Ground-state bootstrap of two capacitively coupled Josephson junctions

Superconducting islands 1 and 2 and the ground, 0, are joined by the junctions 1–0 (area 0.75) and 1–2. A junction of the default area, 1, has capacitance C and Josephson energy 1, in units of e²/2C. A further capacitance C joins 2–0. H = 4nᵀc⁻¹n + V, where c is the capacitance matrix in units of C, nⱼ = −i ∂/∂φⱼ counts Cooper pairs, with no cut-off, and
  V = −0.75 cos φ₁ − cos(φ₁ − φ₂).
Bound the ground energy E₀ on both sides.

Bounds, including derived ones, are rounded outwards (lower ones down, upper ones up). Gaps and growth factors come from the printed numbers.

Here c = [1.75, −1; −1, 2], so the charging energy is 3.2n₁² + 3.2n₁n₂ + 2.8n₂². The ground state is invariant under (φ₁, φ₂) → (−φ₁, −φ₂). For an angle θ, write i[H, θ] = 2κm with [θ, m] = i, and V′ = i[m, V]. The stationarity of m sin tθ is the recursion 2κt⟨m cos tθ m⟩ = ⟨V′ sin tθ⟩ − ½κt³⟨cos tθ⟩. For instance, at t = 1:
  θ = φ₁: κ = 3.2, m = n₁ + 0.5n₂, V′ = 0.75 sin φ₁ + 0.5 sin(φ₁ − φ₂)
    ⟨m cos θ m⟩ = (15 − 64⟨cos φ₁⟩ + 10⟨cos φ₂⟩ − 15⟨cos 2φ₁⟩ − 10⟨cos(2φ₁ − φ₂)⟩)/256
  θ = φ₁ − φ₂: κ = 2.8, m = (4n₁ − 3n₂)/7, V′ = (3 sin φ₁ + 7 sin(φ₁ − φ₂))/7
    ⟨m cos θ m⟩ = (35 + 15⟨cos φ₂⟩ − 98⟨cos(φ₁ − φ₂)⟩ − 15⟨cos(2φ₁ − φ₂)⟩ − 35⟨cos(2φ₁ − 2φ₂)⟩)/392

For a real periodic F, H is the local energy ε = (H exp F)/exp F plus a positive form in the operators ∂ⱼ − ∂ⱼF. Take
  F = 0.18 cos φ₁ + 0.26 cos(φ₁ − φ₂)
  ∂₁F = −0.18 sin φ₁ − 0.26 sin(φ₁ − φ₂)
  ∂₂F = 0.26 sin(φ₁ − φ₂)
  ε = −0.14648 − 0.174 cos φ₁ − 0.07488 cos φ₂ + 0.05184 cos 2φ₁ − 0.272 cos(φ₁ − φ₂) + 0.07488 cos(2φ₁ − φ₂) + 0.09464 cos(2φ₁ − 2φ₂)
A sum of squares proves ε ≥ −0.56, so E₀ ≥ −0.56. With more harmonics,
  F = 0.22 cos φ₁ + 0.04 cos φ₂ − 0.01 cos 2φ₁ + 0.33 cos(φ₁ − φ₂) − 0.01 cos(2φ₁ − φ₂) − 0.01 cos(2φ₁ − 2φ₂)
  ε = −0.2338 − 0.03324 cos φ₁ − 0.006 cos φ₂ − 0.05072 cos 2φ₁ + 0.02464 cos(φ₁ + φ₂) − 0.06104 cos(φ₁ − φ₂) + 0.0016 cos 2φ₂ − 0.01408 cos 3φ₁ − 0.00128 cos(2φ₁ + φ₂) + 0.0264 cos(2φ₁ − φ₂) + 0.02288 cos(φ₁ − 2φ₂) + 0.00064 cos 4φ₁ − 0.02112 cos(3φ₁ − φ₂) + 0.04062 cos(2φ₁ − 2φ₂) + 0.00096 cos(4φ₁ − φ₂) − 0.02156 cos(3φ₁ − 2φ₂) − 0.00096 cos(2φ₁ − 3φ₂) + 0.0011 cos(4φ₁ − 2φ₂) − 0.01848 cos(3φ₁ − 3φ₂) + 0.00088 cos(4φ₁ − 3φ₂) + 0.00056 cos(4φ₁ − 4φ₂)
Now ε ≥ −0.38, so E₀ ≥ −0.38.

At level L, an operator O combines products of up to L of V's exponentials, and of up to L − 1 with one nⱼ. Every state has ⟨O†O⟩ ≥ 0, and the ground state is stationary and has ⟨O†[H, O]⟩ ≥ 0 too. The least and greatest ⟨H⟩ that they allow bound E₀, by exactly checked semidefinite duals. The gap is from the lower bound to the best trial energy, relative to the energy gained from V, −E₀ ≈ 0.259.

L | operators | lower, from ⟨O†O⟩ alone | lower | upper | gap | seconds
1 | 7 | −0.447 | −0.303 | none | 0.17 | 0.03
2 | 23 | −0.2642 | −0.25918 | 1.212 | 0.0018 | 0.09
3 | 51 | −0.25884 | −0.25871481 | 0.541 | 5.0×10⁻⁷ | 0.7

Trial states give E₀ ≤ −0.095 (a product state) and E₀ ≤ −0.25871468 (all |nⱼ| ≤ 15). The bootstrap's upper bound can't pass about 0.23, the ground energy with n shifted by (0, 0.5), whose commutators are the same. With constraints left out at level 2:

restriction | lower | distance from the best trial energy grows by
no exponential multiplies an nⱼ | −0.2649 | ×13
only multiples of one term's angle | −0.2613 | ×5.6
⟨O†[H, O]⟩ ≥ 0 only at level 1, stationarity kept | −0.2634 | ×10
no new operator uses φ₁ | −0.275 | ×35
no new operator uses φ₁ − φ₂ | −0.282 | ×50

The constraints bound other means too. The last two columns are uncertified.

mean of | certified at level 2, with ⟨H⟩ ≤ the trial energy | an optimum of ⟨O†O⟩ ≥ 0 at level 1 | product state
cos φ₁ | [0.228, 0.240] | 0.38 | 0.25
cos(φ₁ − φ₂) | [0.324, 0.338] | 0.46 | 0.022
n₁² | [0.0792, 0.0845] | 0.088 | 0.031
n₁n₂ | [−0.0581, −0.0535] | −0.058 | 0 within 10⁻⁴
n₂² | [0.0565, 0.0617] | 0.075 | 0.0039

O = 0.4 sin φ₁ − sin(φ₁ − φ₂) has zero mean, ⟨O[H, O]⟩ ≤ 1.614 and ⟨O²⟩ ≥ 0.531, so E₁ − E₀ ≤ 3.040 (diagonalization gives 2.478). Second-order perturbation theory gives −0.26646, which is provably too low.